Diffusion coefficient of a generalized exclusion process with up to 2 particles a site

Each site of an infinite chain holds 0 to 2 particles. Strings of adjacent sites change at these rates:
10 ⇌ 01: 3 both ways
11 ⇌ 02: 2 forward, 1 back
20 ⇌ 11: 1 forward, 2 back
21 ⇌ 12: 1 both ways
In equilibrium the sites are independent, and 0, 1, 2 have probabilities 1/4, 1/4, 1/2. Particles are conserved, so there is no gap: if nothing else is conserved, hydrodynamics predicts that a wave of small wave number k relaxes at the rate Dk². Bound the Green–Kubo coefficient D.

Bounds are rounded outwards (lower ones down, upper ones up). Percentages come from the printed bounds, and the one after “at least” is rounded down.

The density is 5/4, and the particle number's variance per site is χ = 11/16. By the Varadhan–Spohn formula, Dχ is the infimum of ΣPc(d + δG)². The sum is over the forward moves, of probability P, rate c and particle displacement d, and δG is the change in any weighted count G of local patterns. G = 0 gives Dχ ≤ (1/16)(3) + (1/16)(2) + (1/8) + (1/8) = 9/16, so D ≤ 9/11.

Upper bounds. Let N count a pattern, with * for any site. Scaling one count optimally removes b²/A, where b = ΣPc·d·δG and A = ΣPc·δG². For G = N(12) − N(21), the flux Pc splits by (d, δG) as (1, −1): 3/32, (1, 0): 31/128, (1, 1): 11/64, (1, 2): 7/128. The distinct gains from a pattern of up to 3 sites that contains no 0, alone or less its mirror image:
G | b | A | D ≤
N(12) | 3/32 | 9/32 | 0.7728
N(112) | 3/128 | 27/128 | 0.8144
N(122) | 3/64 | 5/32 | 0.7978
N(12) − N(21) | 3/16 | 31/64 | 0.7127
N(112) − N(211) | 3/64 | 187/1024 | 0.8007
N(122) − N(221) | 3/32 | 67/256 | 0.7694
Together, N(12) − N(21), N(1*2) − N(2*1) and N(112) − N(211) have A = [[496,−80,124], [−80,512,172], [124,172,187]]/1024 and b = (3/16, 0, 3/64). The weights −A⁻¹b = (−0.442, −0.118, 0.145) remove b·A⁻¹b, and give D ≤ 0.7075.

Lower bounds. Take other reversible rates a, of either sign, on the same moves, such that forward minus backward rates in a window equal h(window less its last site) − h(window less its first). Then ΣPa·δG = 0 for every G, and Cauchy–Schwarz gives Dχ ≥ (ΣPad)²/Σ(Pa²/c).
With each rule padded to 2 sites, take a = 1 for 10→01, 4 for 11→02, 2 for 20→11, 1 for 21→12. Then h = [1] + 2[2], where brackets test a pattern. So Dχ ≥ (11/16)²/(55/48), and D ≥ 3/5.
With each rule padded to 4 sites, take a = 8 for 0100→0010, 16 for 0101→0011, 7 for 0102→0012, 16 for 1100→1010, 24 for 1101→1011, 15 for 1102→1012, 7 for 2100→2010, 15 for 2101→2011, 6 for 2102→2012, 16 for 0110→0020, 18 for 0111→0021, 22 for 0112→0022, 14 for 1110→1020, 16 for 1111→1021, 20 for 1112→1022, 10 for 2110→2020, 12 for 2111→2021, 16 for 2112→2022, 8 for 0200→0110, 7 for 0201→0111, 5 for 0202→0112, 9 for 1200→1110, 8 for 1201→1111, 6 for 1202→1112, 11 for 2200→2110, 10 for 2201→2111, 8 for 2202→2112, 2 for 0210→0120, 5 for 0211→0121, 4 for 0212→0122, 5 for 1210→1120, 8 for 1211→1121, 7 for 1212→1122, 4 for 2210→2120, 7 for 2211→2121, 6 for 2212→2122. Then h = 8[*1*] + 8[*11] − [*12] + 8[*2*] + [*21] + 3[*22] − 8[1*1] + [1*2] + 8[11*] − 4[111] − 12[112] + [12*] + 10[121] − 2[122] + [2*1] + 3[2*2] − [21*] − 12[211] − 4[212] + 3[22*] − 2[221] − 6[222]. So Dχ ≥ (27/8)²/(4615/192), and D ≥ 0.6892.

Optimizing over all patterns, or all such rates, within a window:
sites | independent choices of a | D ≥ | D ≤ | seconds
2 | 2 | 0.6000 | 0.7127 | 0.01
3 | 2 | 0.6000 | 0.7063 | 0.01
4 | 8 | 0.6900 | 0.7052 | 0.1
5 | 16 | 0.6922 | 0.7049 | 1
6 | 54 | 0.7019 | – | 0.7

So 0.7019 ≤ D ≤ 0.7049, a width of 0.43% of the upper bound. The uncorrelated estimate G = 0 is too high by at least 16%. With the same rates at other densities (a on 5 sites, G on 4):
density | bound from G = 0 | D ≥ | D ≤
13/92 | 1.813 | 1.763 | 1.774
1/2 | 1.172 | 1.033 | 1.062
39/22 | 0.7675 | 0.7215 | 0.7233
333/172 | 0.8554 | 0.8457 | 0.8461